A dilute three-dimensional Bose gas with a hard core and four repulsive steps

Spinless bosons fill space, with ħ = mass = 1 and a pair potential v(r) that is infinite for r < 0.4, 25 up to r = 0.5, 9 up to r = 0.8, 1 up to r = 0.9, 0.25 up to r = 1 and 0 beyond. We bound the ground-state energy per particle, e, in the thermodynamic limit, at the densities n = 0.00001, n = 5×10⁻⁸, n = 10⁻¹⁰ and n = 2×10⁻¹⁴.

Bounds on e are rounded outwards (lower ones down, upper ones up), and the gaps between them come from the printed numbers. Each k² is rounded down.

Solve ∇²f = vf outwards, with sinh(κr)/r and cosh(κr)/r, κ = √v: κ = 5 gives f′/f = 8.820 at r = 0.5, κ = 3 gives f′/f = 2.369 at r = 0.8, κ = 1 gives f′/f = 1.622 at r = 0.9 and κ = 0.5 gives f′/f = 1.1664 at r = 1. Matching 1 − a/r gives the scattering length a = 1.1664/2.1664 = 0.5384. Energies marked * are in units of the dilute limit, 2πna.

Dyson's lemma. If −∇²f + vf = k²f has f > 0 and f′ ≥ 0 up to R, then integrating along rays in the other particles' Voronoi cells gives H ≥ k²X/2, where X counts the particles with a neighbour within R. The others form a packing, so their share is at most √2/(nR³) (Hales), and e ≥ k²(1 − share)/2.

From above, take such an f with f′(b) just above 0, scaled to 1 from b on. Its product over pairs has e = (n/2)∫g(v − ½∇²ln f) (Jackson–Feenberg). The bracket is nonnegative, and as f ≤ 1 the pair distribution obeys g ≤ f²/(1 − h)², with h = n∫(1 − f²). So e ≤ e₂/(1 − h)², where e₂ = (n/2)∫(f′² + vf²).

Quantity | n = 0.00001 | n = 5×10⁻⁸ | n = 10⁻¹⁰ | n = 2×10⁻¹⁴
na³ | 1.56×10⁻⁶ | 7.80×10⁻⁹ | 1.56×10⁻¹¹ | 3.12×10⁻¹⁵
R | 66 | 370 | 3200 | 55000
k² | 0.0000057 | 3.19×10⁻⁸ | 4.93×10⁻¹¹ | 9.7×10⁻¹⁵
packed share | 0.4919 | 0.558 | 0.4316 | 0.425
e* ≥ | 0.0428 | 0.0416 | 0.0414 | 0.0412
b | 20 | 150 | 1000 | 20000
h | 0.00549 | 0.00153 | 0.000136 | 0.0000109
e₂* | 1.0332 | 1.0043 | 1.00065 | 1.0000
e* ≤ | 1.0447 | 1.0074 | 1.0010 | 1.0001

Cells (Lieb–Yngvason). In Neumann cells of side ℓ, keep a share η of the kinetic energy, with gap Δ = ηπ²/(2ℓ²), and turn the rest into UX, with U = (1 − η)k²/2. In the constant state |0⟩ of p particles, let q be the chance that a pair is within R, and q₀ ≤ 1 its value without walls. Then ⟨X⟩ ≥ x = p(q/q₀)(1 − (1 − q₀)^(p−1)), and counting pairs gives ⟨X²⟩/⟨X⟩ ≤ w = min(p, p(p − 1)q[2 + (p − 2)(4q₀ + (p − 3)q)]/x). Since X ≥ X|0⟩⟨0|X/⟨X⟩, the cell's energy Eₚ is at least the smaller root of E² − (Δ + Uw)E + ΔUx, and E₁ = 0. If Eₚ ≥ μp − c up to a p at which Eₚ ≥ μp, superadditivity extends that to all p, and e ≥ μ − c/(nℓ³). The tables show a few p, and their x, w and Eₚ* use unrounded inputs.

n = 0.00001: ℓ = 67, R = 22, k² = 0.000158 and η = 0.36 give Δ* = 11.7, U* = 1.49 and q = 0.09941. Take μ* = 0.3932.
p | 2 | 3 | 7 | 10
x | 0.1988 | 0.5523 | 2.901 | 5.123
w | 2.000 | 2.801 | 7.000 | 10.00
Eₚ* | 0.2406 | 0.6331 | 2.592 | 3.946
Eₚ* − μ*p | −0.5458 | −0.5465 | −0.1604 | 0.014
The worst of all p ≤ 10 is p = 3, so e* ≥ 0.3932 − 0.5465/3.00763, which certifies 0.211.

n = 5×10⁻⁸: ℓ = 460, R = 97, k² = 0.00000178 and η = 0.25 give Δ* = 34.5, U* = 3.95 and q = 0.03061. Take μ* = 0.6681.
p | 2 | 4 | 9 | 13
x | 0.06122 | 0.3531 | 1.924 | 3.868
w | 2.000 | 2.471 | 5.024 | 8.761
Eₚ* | 0.1975 | 1.114 | 5.346 | 8.722
Eₚ* − μ*p | −1.1387 | −1.5584 | −0.6669 | 0.0367
The worst of all p ≤ 13 is p = 4, so e* ≥ 0.6681 − 1.5584/4.8668, which certifies 0.347.

n = 10⁻¹⁰: ℓ = 4900, R = 670, k² = 5.37×10⁻⁹ and η = 0.16 give Δ* = 97.2, U* = 6.67 and q = 0.009137. Take μ* = 1.032.
p | 2 | 5 | 11 | 22 | 33
x | 0.01827 | 0.1798 | 0.9579 | 3.798 | 8.206
w | 2.000 | 2.219 | 3.193 | 7.033 | 13.90
Eₚ* | 0.1072 | 1.050 | 5.494 | 19.81 | 34.14
Eₚ* − μ*p | −1.9568 | −4.11 | −5.858 | −2.894 | 0.084
The worst of all p ≤ 33 is p = 11, so e* ≥ 1.032 − 5.858/11.7649, which certifies 0.534.

n = 2×10⁻¹⁴: ℓ = 120000, R = 9400, k² = 1.94×10⁻¹² and η = 0.082 give Δ* = 415, U* = 13.2 and q = 0.001841. Take μ* = 1.448.
p | 2 | 17 | 35 | 74 | 113
x | 0.003681 | 0.4932 | 2.119 | 9.256 | 20.87
w | 2.000 | 2.545 | 4.351 | 12.88 | 28.31
Eₚ* | 0.04557 | 6.089 | 25.93 | 105.6 | 191.2
Eₚ* − μ*p | −2.85043 | −18.527 | −24.75 | −1.552 | 27.576
The worst of all p ≤ 113 is p = 35, so e* ≥ 1.448 − 24.75/34.56, which certifies 0.731.

Result | n = 0.00001 | n = 5×10⁻⁸ | n = 10⁻¹⁰ | n = 2×10⁻¹⁴
e* ≥, cells reoptimized for Temple's Ux(Δ − Uw)/(Δ − Ux) | 0.180 | 0.308 | 0.517 | 0.727
best gap/upper bound | 80% | 66% | 47% | 27%